Is there a gap in a chain of 4 species with biased exchange?

Each site of an infinite chain has the states |0⟩, |1⟩, |2⟩, |3⟩, and H = Σhᵢ, where hᵢ acts on 2 consecutive sites as P₁ + 2P₂ + P₃ + P₄ + 2P₅ + 2P₆, with orthogonal projectors on
P₁: |01⟩ − 3|10⟩
P₂: |02⟩ − 4|20⟩
P₃: 2|03⟩ − 3|30⟩
P₄: |12⟩ − 4|21⟩
P₅: |13⟩ − 2|31⟩
P₆: 2|23⟩ − 3|32⟩
Bound Δ, the infimum of the positive spectrum over all finite defects and domain walls between zero-energy states.

All bounds are rounded outwards (lower ones down, upper ones up). The percentage width comes from the printed bounds, as does the factor after “at least”, which is rounded down.

The moves conserve the counts N(1), N(2) and N(3). Up to period 3, the repeating patterns on which no term acts are 0, 1, 2 and 3.

Upper bounds. H maps a finite defect in such patterns only to other shapes and positions of it, and any positive level among these is at least Δ (z is the Bloch phase per step, tried at ±1). A search of hundreds of defects for low levels gave these examples:
- …000 2 000… only hops, in steps of 1. On it 17H = 34 − 8z − 8z⁻¹. At z = 1 this is 18/17.
- …000 1 000… only hops, in steps of 1. On it 10H = 10 − 3z − 3z⁻¹. At z = 1 this is 2/5.
- …000 3 000… only hops, in steps of 1. On it 13H = 13 − 6z − 6z⁻¹. At z = 1 this is 1/13.

On 3 sites, h₁+h₂ splits the strings on which it acts into connected classes. Those with the lowest nonzero levels are:
001 010 100 (and 1 more with this spectrum): [[1,−3,0], [−3,10,−3], [0,−3,9]]/10, eigenvalues 0, 7/10, 13/10
003 030 300 (and 1 more with this spectrum): [[4,−6,0], [−6,13,−6], [0,−6,9]]/13, eigenvalues 0, 7/13, 19/13
013 031 103 130 301 310: [[65,−104,−39,0,0,0], [−104,248,0,0,−60,0], [−39,0,157,−60,0,0], [0,0,−60,142,0,−104], [0,−60,0,0,103,−39], [0,0,0,−104,−39,325]]/130, eigenvalues 0, 0.520, 0.680, 1.50, 2.38, …
023 032 203 230 302 320: [[162,−204,−104,0,0,0], [−204,374,0,0,−102,0], [−104,0,484,−102,0,0], [0,0,−102,289,0,−204], [0,−102,0,0,179,−104], [0,0,0,−204,−104,722]]/221, eigenvalues 0, 0.659, 0.874, 2.18, 2.56, …
112 121 211 (and 1 more with this spectrum): [[1,−4,0], [−4,17,−4], [0,−4,16]]/17, eigenvalues 0, 13/17, 21/17
123 132 213 231 312 321: [[745,−1020,−260,0,0,0], [−1020,1972,0,0,−884,0], [−260,0,1482,−884,0,0], [0,0,−884,2448,0,−1020], [0,−884,0,0,1833,−260], [0,0,0,−1020,−260,2570]]/1105, eigenvalues 0, 0.728, 1.24, 1.90, 2.76, …

A short certificate, checked exactly, is M = {h₁,h₂} + ΣᵢΣ_P aᵢ(P) g(P) Pᵢ ≥ 0, where h = Σg(P) P:
projector | g | a₁, a₂ | g − Σa
P₁ | 1 | 0.6, 0.33 | 0.07
P₂, P₆ | 2 | 1, 0.93 | 0.07
P₃ | 1 | 0.46, 0.47 | 0.07
P₄ | 1 | 0.5, 0.43 | 0.07
P₅ | 2 | 0.8, 1.13 | 0.07
The anticommutators have total weight 1 at distance 1, as in H², and farther terms commute and have products ≥ 0. So the translates of M add up to at most H² − 0.07H, and Δ ≥ 0.07.

Lower bounds. Let εₘ be the least nonzero level of m consecutive terms with open ends. Terms more than 1 apart commute, so their products are ≥ 0, and ‖h‖ ≤ 2. Squaring the block and adding its translates, as Knabe did, then gives Δ ≥ (mεₘ − 2)/(m − 1), which no length below makes positive. More flexibly, a semidefinite program makes Σᵢⱼhᵢhⱼ/(m − |i − j|) − γΣhᵢ/m + Y⊗1 − 1⊗Y ≥ 0 on the block, where Y acts on the excited states of m − 1 terms, within each class of strings that they connect. Over all translates Y cancels and only distant products are missing, so H² ≥ γH and Δ ≥ γ.
m | largest matrix | εₘ ≥ | in the class of | unknowns in Y | γ | seconds
2 | 6 | 0.5197 | 013 | 6 | 0.076852 | 0.04
3 | 24 | 0.3301 | 0133 | 96 | 0.0769230 | 0.1
4 | 60 | 0.2399 | 01333 | – | not run | 0.05
5 | 180 | 0.1906 | 013333 | – | not run | 0.2

What mattered at m = 3. Each version of that inequality is limited by a worst block state (uncertified), whose products at distance 0, 1, … add up to about the best γ, in units of its energy. With Y = 0 it has 25, 50, 25% of its energy on successive terms, whereas Y forces equal shares.
version | % of its energy in the leading parts of h | products by distance | γ
Y = 0 | P₃: 60, P₁: 38, P₅: 2 | 1.018, −1.029, 0.0003 | none
no products beyond distance 1 | P₃: 100 | 1.0000, −0.9231 | 0.0769230
full | P₃: 100 | 1.0000, −0.9231, ≈0 | 0.0769230

So 0.0769230 ≤ Δ ≤ 1/13, a width of under 0.001% of the upper bound. The level ε₅ exceeds Δ by a factor of at least 2.4.